Rydberg blockade on a 9-site patch of the kagome lattice, at detuning Δ = 2

9 atoms sit on a triangular grid of spacing 1 (dots are empty):
 .   1   2
   .   3
 4   5   6
   7   .
 8   9   .
A radius of 1.9 blockades 18 pairs: 1–2, 1–3, 1–5, 2–3, 2–6, 3–4, 3–5, 3–6, 4–5, 4–7, 4–8, 5–6, 5–7, 5–9, 6–7, 7–8, 7–9, 8–9. No such pair may be doubly excited. In units of half the Rabi frequency, H = −Σ σˣᵢ − Δk on the allowed configurations, where k counts excited atoms and Δ = 2. Bound the lowest energy E₀.

Bounds, including those on Hψ/ψ, ⟨k⟩ and the cliques' levels, are rounded outwards (lower ones down, upper ones up). Widths come from the printed bounds.

Keeping the blockade only inside the cliques {1}, {2,3,6}, {4,8}, {5,7,9} enlarges the space, which can only lower the energy. Each clique is then a superatom whose drive grows as √size, with lowest level −(2 + √(4 + 4×3))/2 = −3, −(2 + √(4 + 4×2))/2 > −2.733 and −(2 + √(4 + 4×1))/2 > −2.415, so E₀ ≥ −2×3 − 2.733 − 2.415 = −11.148.

Off-diagonal elements are ≤ 0, so E₀ ≥ min Hψ/ψ for any ψ > 0 (Barta). The N(k) configurations with k excitations leave at most F(k) atoms free to be excited. Take ψ = 1.24ᵏ. Then Hψ/ψ (last column) is lowest for an excited set that leaves the most free:
k | N | such a set | its free atoms | F | −k/1.24 − 2k − 1.24F ≥
0 | 1 | {} | {1…9} | 9 | −11.16
1 | 9 | {1} | {4,6,7,8,9} | 5 | −9.01
2 | 18 | {1,6} | {4,8,9} | 3 | −9.34
3 | 7 | {1,4,6} | {9} | 1 | −9.66
4 | 1 | {1,4,6,9} | {} | 0 | −11.23
So this ψ gives E₀ ≥ −11.23. From above, ψ = 3.7ᵏ weights the rows by N×13.69ᵏ ≈ 1, 123, 3373, 17,960, 35,125. The unrounded weights give ⟨k⟩ ≥ 3.556, so E₀ ≤ −(2 + 2/3.7)⟨k⟩ ≤ −9.03.

Now let ψ be any function of k. Barta gives E₀ ≥ −9.99 if every ratio r(k) = ψ(k+1)/ψ(k) has F(k)r(k) ≤ 9.99 − 2k − k/r(k−1). Rounding each down:
  r(0) = 9.99/9 → 1.11
  r(1) = (9.99 − 2 − 1/1.11)/5 → 1.417
  r(2) = (9.99 − 4 − 2/1.417)/3 → 1.526
  r(3) = (9.99 − 6 − 3/1.526)/1 → 2.024
and finally 9.99 − 8 − 4/2.024 ≈ 0.014 ≥ 0. This is a tridiagonal eigenproblem with squared off-diagonals (k+1)F(k) = 9, 10, 9, 4. Rayleigh's upper bound replaces F(k) by its mean (k+1)N(k+1)/N(k), giving 9, 2²×18/9 ≈ 8.00, 3²×7/18 ≈ 3.50, 4²×1/7 ≈ 2.29.

Or each excited atom brings its own factor:
atoms | neighbours | factor | true occupation ≈
1, 9 | 1: {2,3,5} | 1.84 | 0.84
2, 8 | 2: {1,3,6} | 0.72 | 0.003
4, 6 | 4: {3,5,7,8} | 1.84 | 0.84
3, 7 | 3: {1,2,4,5,6} | 0.32 | 0.0002
5 | 5: {1,3,4,6,7,9} | 0.72 | <0.0001
Of the 36 configurations, none is worse than the first of these three:
  {3,7} excited, none free: −4 − 2/0.32 ≥ −10.250
  {1,4,6,9} excited, none free: −8 − 4/1.84 ≥ −10.174
  {2,5,8} excited, none free: −6 − 3/0.72 ≥ −10.167
So E₀ ≥ −10.250, against −11.23 with one factor.

Barta's and Rayleigh's bounds, each optimized separately, with parameters counted after symmetry and widths relative to the 1.67499 that driving provably gains below −8:
  ψ(k), from the two tridiagonal eigenvalues (4 parameters): [−9.9843, −9.0695], 55%
  a factor per excited atom (5 parameters): [−10.1720, −9.6739], 30%
  × a function of k (8 parameters): [−9.7571, −9.6744], 4.9%
  × a factor per free atom (13 parameters): [−9.6793, −9.6749], 0.26%
  × pair factors at distance 2 in the blockade graph (19 parameters): [−9.67573, −9.67499], 0.044%
  eigenvector (all 36 configurations): [−9.67500, −9.67499]

Eigenvectors also give E₀ ≥ −8.8424 at Δ = 1.75 and −10.5332 at 2.25. By concavity in Δ, the ground state's ⟨k⟩ lies between 4(9.67499 − 8.8424) = 3.33036 and 4(10.5332 − 9.67499) = 3.43284. So a measurement finds the one maximum independent set with probability ≥ ⟨k⟩ − 3 ≥ 0.33036 (numerically 0.52).